⁴⁴Ti in the f7/2–p3/2–p1/2–f5/2 shell model with pairing and quadrupole forces, spin 5

⁴⁴Ti is modelled as two protons and two neutrons outside an inert ⁴⁰Ca core, in the finite basis of the orbits 0f7/2, 1p3/2, 1p1/2 and 0f5/2 at ε = 0, 2.1, 4 and 6.5 MeV. They interact only through isovector pairing of time-reversed states, with G = 0.4 MeV (so that a J = 0 pair in one orbit gains (j + ½)G), and the force −0.12 MeV·(r₁r₂/b²)² P₂(cos θ₁₂) between distinct nucleons, for oscillator orbitals of length b. Bound E, the lowest of the 541 levels with spin I = 5.

Bounds are rounded outwards (lower ones down, upper ones up). Gaps come from the printed numbers, and each set of other percentages is rounded to sum to 100%, counting any unlisted rest.

Some diagonal elements of the interaction V, in MeV:
f7/2–f7/2, J = 0…7: −2.18, −0.47, −0.27, −0.03, 0.19, 0.30, 0.19, −0.27
f7/2–p3/2, J = 2…5: −0.33, 0.05, 0.49, −0.59 (T = 0) and −0.36, 0.18, 0.12, 0.27 (T = 1)
p3/2–p3/2, J = 0…3: −1.29, −0.10, 0.29, −0.10
Between J = 0 pairs in f7/2, p3/2, p1/2, f5/2, V ≈ [−2.18, −1.74, −0.80, −1.47; −1.74, −1.29, −1.25, −1.10; −0.80, −1.25, −0.40, −1.27; −1.47, −1.10, −1.27, −1.76].

Average over all determinants of protons (f7/2)², neutrons (f7/2)². Pair counts times means of the unrounded V, isospin 0 then 1, are 2.25·(−0.064) + 3.75·0.026 for f7/2–f7/2. With Σε = 0, this centroid, taken without regard to spin, is −0.05.

H is the sum over 6 pairs of V + (ε₁ + ε₂)/3, whose lowest eigenvalues, with their (J, T), are at least −4.072 (0, 1), −0.668 (1, 0), −0.500 (2, 1) and −0.415 (3, 0). So E ≥ 6·(−4.072) ≥ −24.44. By Yang's bound one pair state holds at most 4·38/(2·40) = 19/10 pairs, so filling the multiplets gives E ≥ (57/10)·(−4.072) + (3/10)·(−0.668) ≥ −23.42.

Minimizing ⟨H⟩ over two-body density matrices that obey necessary conditions gives a lower bound. Coupled to good angular momentum, the matrix has 195 entries, with ⟨I²⟩ = 30 (which fixes the spin only on average). D, Q and G require ⟨O†O⟩ ≥ 0 for O = aa, a†a† and a†a, and T1 and T2 require ⟨O†O + OO†⟩ ≥ 0 for a†a†a† and a†a†a, in blocks labelled by the rank and isospin of O. Where a row's optimum clearly violates a block not yet imposed, one is named.
conditions | blocks, largest size | E ≥ | gap | violated eigenvalue | time
D | 14, 8 | −15.55 | 540% | G(1, 0): −0.20 | 60 ms
DQ | 28, 8 | −15.55 | 540% | G(1, 0): −0.20 | 0.1 s
DG | 30, 13 | −8.47 | 248% | T2(7/2, 1/2): −0.077 | 0.2 s
DQG | 44, 13 | −8.47 | 248% | T2(7/2, 1/2): −0.077 | 0.3 s
+T1 | 63, 61 | −8.47 | 248% | T2(7/2, 1/2): −0.077 | 2 s
+T2 | 84, 183 | −6.85 | 181% | – | 37 s
From above, diagonalization (1,554 states, 0.1 s) gives −2.47. So −6.85 ≤ E ≤ −2.47 MeV, with the lower bound from the +T2 row, whose own certificate isn't printed. Gaps to that upper bound are shares of 2.42 MeV, the trial state's gain below the centroid.

In the trial state, the DQG certificate's squares make up its gap of 6.00 MeV (G 74%, D 26%). Of its 16 G blocks, these matter most. Listed, from unrounded values, are the lowest eigenvalue at the DQ optimum, the MeV lost if the block is dropped, its squares' value in the trial state, and the main transitions in its leading square.
block | eigenvalue | loss | value | transitions
(0, 1) | −0.04 | 0.20 | 0.46 | 37% f5/2→f5/2, 34% f7/2→f7/2, 19% p3/2→p3/2
(1, 1) | −0.13 | 0.14 | 1.19 | 40% f5/2→f7/2, 38% f7/2→f7/2, 10% p1/2→p3/2
(3, 0) | −0.20 | 0.12 | 0.57 | 49% f5/2→p1/2, 15% f5/2→f5/2, 14% p1/2→f5/2
(5, 0) | −0.13 | 0.055 | 1.31 | 46% f7/2→f7/2, 34% f5/2→f7/2, 19% f5/2→f5/2
(2, 0) | −0.15 | 0.032 | 0.22 | 87% f5/2→p3/2, 9% p3/2→f5/2
(1, 0) | −0.20 | 0.021 | 0.10 | 44% f5/2→p3/2, 17% p1/2→p1/2, 16% f5/2→f5/2
(4, 0) | −0.13 | 0.014 | 0.32 | 64% f5/2→p3/2, 15% p3/2→f7/2, 7% f7/2→p3/2

The orbits' occupations (uncertified), and the number of pairs in the fullest J = 0 isotriplet:
optimum | f7/2 | p3/2 | p1/2 | f5/2 | pairs
DQ | 2.72 | 0.79 | 0.24 | 0.25 | 3.74
DQG | 3.13 | 0.67 | 0.11 | 0.09 | 2.09
+T1 | 3.13 | 0.67 | 0.11 | 0.09 | 2.09
+T2 | 3.34 | 0.52 | 0.07 | 0.07 | 1.70
diagonalization | 3.60 | 0.33 | 0.03 | 0.03 | 0.70

With ⟨H⟩ ≤ −2.47 added, the last rung proves that the lowest state has, on average, 1.22 to 4.00 nucleons in f7/2, 0.00 to 2.52 in p3/2, 0.00 to 1.23 in p1/2 and 0.00 to 1.06 in f5/2.